Critical couplings of the tail 1/r⁷ − 1/r¹⁴ outside a hard core, from Birman–Schwinger traces

In the continuum in three dimensions, H = −∇² − g v(r) (ħ = 1, mass ½), with v(r) = 1/r⁷ − 1/r¹⁴ outside a hard core at r = 1, where the wavefunction vanishes. Bound states with ℓ = 0 appear at couplings g₁ < g₂ < …. Bound the first two from the sums Tₙ = Σⱼ gⱼ⁻ⁿ, then repeat for ℓ = 1 and for ℓ = 2.

Bounds are rounded outwards (lower ones down, upper ones up). Percentages come from the printed numbers.

At zero energy the decaying radial function is f/r, with f″ = −g v f and f(∞) = 1. It fits the core when the Jost function D(g) = f(1) vanishes. In f = Σ(−g)ⁿfₙ, with f₀ = 1, the step from v fₙ to fₙ₊₁ turns r^(−p) into r^(2−p)/((p − 2)(p − 1)). With D = Σ(−g)ⁿdₙ:

v f₀ = 1/r⁷ − 1/r¹⁴
f₁ = 1/(30r⁵) − 1/(156r¹²)
d₁ = 1/30 − 1/156 = 7/260 ≈ 0.02692308
v f₁ = 1/(30r¹²) − 31/(780r¹⁹) + 1/(156r²⁶)
f₂ = 1/(3300r¹⁰) − 31/(238680r¹⁷) + 1/(93600r²⁴)
d₂ = 1/3300 − 31/238680 + 1/93600 = 9653/52509600 ≈ 0.0001838331
d₃ ≈ 5.606182×10⁻⁷, d₄ ≈ 9.640774×10⁻¹⁰, d₅ ≈ 1.062651×10⁻¹²

Decimals are shown rounded, and later steps use unrounded values. D is the determinant Π(1 − g/gⱼ) of a positive kernel, so T₁ = d₁, T₂ = d₁T₁ − 2d₂, and so on by Newton's identities:

T₂ = 49/67600 − 9653/26254800 = 15239/42664050 ≈ 0.00035718597
T₃ = 106673/11092653000 − 67571/13652496000 + 479487589/285094572048000 ≈ 6.3490484×10⁻⁶
T₄ ≈ 1.7093592×10⁻⁷ − 6.5662586×10⁻⁸ + 1.5093566×10⁻⁸ − 3.8563098×10⁻⁹ ≈ 1.1651059×10⁻⁷
T₅ ≈ 2.1492609×10⁻⁹

Positivity means Tₙ^(−1/n) < g₁ < Tₙ₋₁/Tₙ. By Bonferroni's inequalities, the first zero of D cut off at order n is a lower bound for odd n and an upper one for even n. A validated node count gives 54.14597 < g₁ < 54.14598, and brackets give each printed bound's relative error, from the middle of that interval.

n | Tₙ^(−1/n) | Tₙ₋₁/Tₙ | zero at order n
1 | 37.1 (31%) | none | 37.1 (31%)
2 | 52.9 (2.3%) | 75.4 (39%) | none
3 | 54.00 (0.27%) | 56.3 (4.0%) | 53.49 (1.2%)
4 | 54.126 (0.037%) | 54.50 (0.65%) | 54.188 (0.078%)
5 | 54.1429 (0.0057%) | 54.210 (0.12%) | 54.1442 (0.0033%)

Four traces also define a 2×2 Ritz problem, (T₁ − gT₂)(T₃ − gT₄) = (T₂ − gT₃)², or g² − 665.6541g + 33208.01 = 0. Its roots G₁ ≈ 54.3206 and G₂ ≈ 611.33 give g₁ ≤ 54.33, 1.9 times closer than T₃/T₄, and g₂ ≤ 612. Taking G₂⁻⁴ ≈ 7.16×10⁻¹² out of T₄ raises that trace's bound from 54.12633 to g₁ ≥ 54.12717, which removes 4.3% of its error. Taking G₁⁻² ≈ 0.00033890 out of T₂ gives g₂ ≥ 233, which is 17% below the node count's g₂ ≈ 279.52.

For ℓ = 1, the divisor is (p − 2)(p + 1):
v f₀ = 1/r⁷ − 1/r¹⁴
f₁ = 1/(40r⁵) − 1/(180r¹²)
d₁ = 1/40 − 1/180 = 7/360 ≈ 0.01944444
v f₁ = 1/(40r¹²) − 11/(360r¹⁹) + 1/(180r²⁶)
f₂ = 1/(5200r¹⁰) − 11/(122400r¹⁷) + 1/(116640r²⁴)
d₂ = 1/5200 − 11/122400 + 1/116640 = 3577/32221800 ≈ 0.0001110118
d₃ ≈ 2.991757×10⁻⁷, d₄ ≈ 4.681158×10⁻¹⁰
T₂ = 49/129600 − 3577/16110900 = 40229/257774400 ≈ 0.0001560628
T₃ = 281603/92798784000 − 25039/11599848000 + 33211661/37003515120000 ≈ 1.773519×10⁻⁶
T₄ ≈ 3.448510×10⁻⁸ − 1.732481×10⁻⁸ + 5.817306×10⁻⁹ − 1.872463×10⁻⁹ ≈ 2.110513×10⁻⁸
Then g² − 900.5240g + 68278.86 = 0, so 82.968 ≤ g₁ ≤ 83.58 and, from T₂, 278 ≤ g₂ ≤ 817.

For ℓ = 2, the divisor is (p − 2)(p + 3):
v f₀ = 1/r⁷ − 1/r¹⁴
f₁ = 1/(50r⁵) − 1/(204r¹²)
d₁ = 1/50 − 1/204 = 77/5100 ≈ 0.01509804
v f₁ = 1/(50r¹²) − 127/(5100r¹⁹) + 1/(204r²⁶)
f₂ = 1/(7500r¹⁰) − 127/(1907400r¹⁷) + 1/(141984r²⁴)
d₂ = 1/7500 − 127/1907400 + 1/141984 ≈ 0.00007379360
d₃ ≈ 1.777848×10⁻⁷, d₄ ≈ 2.548313×10⁻¹⁰
T₂ = 5929/26010000 − 1224559/8297190000 = 9261/115238750 ≈ 0.00008036359
T₃ ≈ 1.2133327×10⁻⁶ − 1.1141386×10⁻⁶ + 5.333545×10⁻⁷ ≈ 6.325486×10⁻⁷
T₄ ≈ 9.550243×10⁻⁹ − 5.930319×10⁻⁹ + 2.684203×10⁻⁹ − 1.019325×10⁻⁹ ≈ 5.284802×10⁻⁹
Then g² − 1177.660g + 125749.9 = 0, so 117.28 ≤ g₁ ≤ 118.8 and, from T₂, 325 ≤ g₂ ≤ 1059.

In these two cases node counts give g₁ ≈ 83.040 and 117.48, and g₂ ≈ 344.19 and 414.45, so g₂/g₁ goes from 5.16 to 4.14 and 3.53. Bargmann's 1/T₁ now falls short of g₁ by 38% and 44%, and T₂^(−1/2) by 3.6% and 5.0%. Since 118.8 < 233, the first ℓ = 2 level binds before the second ℓ = 0 level.